Masses 1, 2, 10 and 10 with charges 1, 2, 2 and 3 in a 2D trap, at coupling 0.2

In the 2D continuum (ħ = 1), with no exchange symmetry imposed,
H = p₁²/2 + p₂²/4 + p₃²/20 + p₄²/20 + r₁²/2 + r₂² + r₃² + 3r₄²/2 + 0.4/r₁₂ + 0.4/r₁₃ + 0.6/r₁₄ + 0.8/r₂₃ + 1.2/r₂₄ + 1.2/r₃₄.
Bound the lowest energy E.

Final and intermediate bounds are rounded outwards (lower ones down, upper ones up), with their coefficients rounded in the safe direction. Gaps come from the printed bounds.

1. No repulsion. Dropping the positive repulsion leaves independent oscillators, so E ≥ (1 + 1 + √5/5 + √30/10) ≥ 2.994.

2. Tangents. By convexity in r², g/r ≥ 3g/(2d) − gr²/(2d³):
d = 1.5: 0.4/r₁₂ ≥ 0.4 − 0.119r₁₂²/2
d = 1.4: 0.4/r₁₃ ≥ 0.4285 − 0.146r₁₃²/2
d = 1.4: 0.6/r₁₄ ≥ 0.6428 − 0.219r₁₄²/2
d = 1.3: 0.8/r₂₃ ≥ 0.9230 − 0.365r₂₃²/2
d = 1.2: 1.2/r₂₄ ≥ 1.5 − 0.695r₂₄²/2
d = 1.2: 1.2/r₃₄ ≥ 1.5 − 0.695r₃₄²/2
The potential is then at least 5.3943 + Σ Kᵢⱼrᵢ·rⱼ/2, with K = [0.516, 0.119, 0.146, 0.219; 0.119, 0.821, 0.365, 0.695; 0.146, 0.365, 0.794, 0.695; 0.219, 0.695, 0.695, 1.391].

3. A sum of squares. For symmetric B and the mass matrix M, Σ ‖(∇ⱼ + (Br)ⱼ)ψ‖²/(2mⱼ) ≥ 0 says that the kinetic energy plus r·BM⁻¹Br/2 is at least Σ Bᵢᵢ/mᵢ. B = [0.7, 0.08, 0.12, 0.18; 0.08, 1.22, 0.33, 0.7; 0.12, 0.33, 2.48, 0.99; 0.18, 0.7, 0.99, 3.17] leaves
K − BM⁻¹B = [0.01812, −0.00236, 0.00122, −0.00394; −0.00236, 0.01051, 0.00296, −0.00097; 0.00122, 0.00296, 0.0121, −0.00145; −0.00394, −0.00097, −0.00145, 0.0107],
which is diagonally dominant, hence nonnegative. Dropping it, E ≥ 5.3943 + (0.7 + 1.22/2 + 2.48/10 + 3.17/10) ≥ 7.269.

4. A Gaussian trial state. In exp(−r·Cr/20), ⟨pᵢ²⟩ = Cᵢᵢ/10, and each Cartesian component has the covariance 5C⁻¹. A component of rᵢⱼ has the variance σ² = 5(C⁻¹ᵢᵢ + C⁻¹ⱼⱼ − 2C⁻¹ᵢⱼ), and ⟨1/rᵢⱼ⟩ = √(π/2)/σ. Take C = [7, 1, 1, 3; 1, 11, 5, 7; 1, 5, 18, 12; 3, 7, 12, 28], whose leading minors are 7, 76, 1192, 21440, with C⁻¹ = [3218, −106, 88, −356; −106, 2402, −376, −428; 88, −376, 1728, −656; −356, −428, −656, 1192]/21440.
Kinetic energy: 0.05(7 + 11/2 + 18/10 + 28/10) = 0.855
Trap: 5(3218 + 2·2402 + 2·1728 + 3·1192)/21440 ≤ 3.5108
Repulsion: √(2144π)·(0.4/√5832 + 0.4/√4770 + 0.6/√5122 + 0.8/√4882 + 1.2/√4450 + 1.2/√4232) ≤ 5.5232
So E ≤ 0.855 + 3.5108 + 5.5232 = 9.889.

Result: 7.269 ≤ E ≤ 9.889. The gap is 38.0% of the trial energy's rise above step 1, 6.895.

Second case. With no exchange symmetry imposed,
H = p₁²/2 + p₂²/4 + p₃²/20 + p₄²/20 + r₁²/2 + r₂² + r₃² + 3r₄²/2 + 1/r₁₂ + 1/r₁₃ + 1.5/r₁₄ + 2/r₂₃ + 3/r₂₄ + 3/r₃₄.

1. No repulsion. Dropping the positive repulsion leaves independent oscillators, so E ≥ (1 + 1 + √5/5 + √30/10) ≥ 2.99.

2. Tangents. By convexity in r², g/r ≥ 3g/(2d) − gr²/(2d³):
d = 1.9: 1/r₁₂ ≥ 0.789 − 0.146r₁₂²/2
d = 2.41: 1/r₁₃ ≥ 0.622 − 0.072r₁₃²/2
d = 1.8: 1.5/r₁₄ ≥ 1.25 − 0.258r₁₄²/2
d = 1.6: 2/r₂₃ ≥ 1.875 − 0.489r₂₃²/2
d = 1.62: 3/r₂₄ ≥ 2.777 − 0.706r₂₄²/2
d = 1.6: 3/r₃₄ ≥ 2.812 − 0.733r₃₄²/2
The potential is then at least 10.125 + Σ Kᵢⱼrᵢ·rⱼ/2, with K = [0.524, 0.146, 0.072, 0.258; 0.146, 0.659, 0.489, 0.706; 0.072, 0.489, 0.706, 0.733; 0.258, 0.706, 0.733, 1.303].

3. A sum of squares. B = [0.7, 0.1, 0.02, 0.22; 0.1, 1.04, 0.56, 0.77; 0.02, 0.56, 2.06, 1.03; 0.22, 0.77, 1.03, 2.88] leaves
K − BM⁻¹B = [0.02412, 0.00594, 0.00322, 0.00008; 0.00594, 0.01755, 0.00113, 0.00416; 0.00322, 0.00113, 0.01835, 0.00418; 0.00008, 0.00416, 0.00418, 0.02262],
which is diagonally dominant, hence nonnegative. Dropping it, E ≥ 10.125 + (0.7 + 1.04/2 + 2.06/10 + 2.88/10) ≥ 11.83.

4. A Gaussian trial state. Take C = [8, 0, 0, 2; 0, 9, 7, 10; 0, 7, 17, 10; 2, 10, 10, 24], whose leading minors are 8, 72, 832, 9952, with C⁻¹ = [1296, 200, 40, −208; 200, 2396, −516, −800; 40, −516, 892, −160; −208, −800, −160, 832]/9952.
Kinetic energy: 0.05(8 + 9/2 + 17/10 + 24/10) = 0.83
Trap: 5(1296 + 2·2396 + 2·892 + 3·832)/9952 ≤ 5.210
Repulsion: √(995.2π)·(1/√3292 + 1/√2108 + 1.5/√2544 + 2/√4320 + 3/√4828 + 3/√2044) ≤ 11.682
So E ≤ 0.83 + 5.210 + 11.682 ≤ 17.73.

Result: 11.83 ≤ E ≤ 17.73. The gap is 40.0% of the trial energy's rise above step 1, 14.74.

Third case. With no exchange symmetry imposed,
H = p₁²/2 + p₂²/4 + p₃²/20 + p₄²/20 + r₁²/2 + r₂² + r₃² + 3r₄²/2 + 2/r₁₂ + 2/r₁₃ + 3/r₁₄ + 4/r₂₃ + 6/r₂₄ + 6/r₃₄.

1. No repulsion. As in the last case.

2. Tangents. By convexity in r², g/r ≥ 3g/(2d) − gr²/(2d³):
d = 2: 2/r₁₂ ≥ 1.5 − 0.25r₁₂²/2
d = 2.1322: 2/r₁₃ ≥ 1.406 − 0.207r₁₃²/2
d = 2.1: 3/r₁₄ ≥ 2.142 − 0.324r₁₄²/2
d = 2.53: 4/r₂₃ ≥ 2.371 − 0.248r₂₃²/2
d = 2.12: 6/r₂₄ ≥ 4.245 − 0.630r₂₄²/2
d = 2: 6/r₃₄ ≥ 4.5 − 0.75r₃₄²/2
The potential is then at least 16.164 + Σ Kᵢⱼrᵢ·rⱼ/2, with K = [0.219, 0.25, 0.207, 0.324; 0.25, 0.872, 0.248, 0.63; 0.207, 0.248, 0.795, 0.75; 0.324, 0.63, 0.75, 1.296].

3. A sum of squares. B = [0.41, 0.22, 0.23, 0.33; 0.22, 1.25, 0.15, 0.59; 0.23, 0.15, 2.42, 1.17; 0.33, 0.59, 1.17, 2.95] leaves
K − BM⁻¹B = [0.01052, −0.00062, 0.00193, −0.00046; −0.00062, 0.00529, −0.00168, −0.00295; 0.00193, −0.00168, 0.00832, 0.00156; −0.00046, −0.00295, 0.00156, 0.00591],
which is diagonally dominant, hence nonnegative. Dropping it, E ≥ 16.164 + (0.41 + 1.25/2 + 2.42/10 + 2.95/10) ≥ 17.73.

4. A Gaussian trial state. Take C = [5, 2, 2, 2; 2, 10, 2, 9; 2, 2, 23, 12; 2, 9, 12, 26], whose leading minors are 5, 46, 1014, 13421, with C⁻¹ = [3005, −654, −266, 118; −654, 2170, 308, −843; −266, 308, 823, −466; 118, −843, −466, 1014]/13421.
Kinetic energy: 0.05(5 + 10/2 + 23/10 + 26/10) = 0.745
Trap: 5(3005 + 2·2170 + 2·823 + 3·1014)/13421 ≤ 4.483
Repulsion: √(1342.1π)·(2/√6483 + 2/√4360 + 3/√3783 + 4/√2377 + 6/√4870 + 6/√2769) ≤ 25.061
So E ≤ 0.745 + 4.483 + 25.061 ≤ 30.29.

Result: 17.73 ≤ E ≤ 30.29. The gap is 46.0% of the trial energy's rise above step 1, 27.3.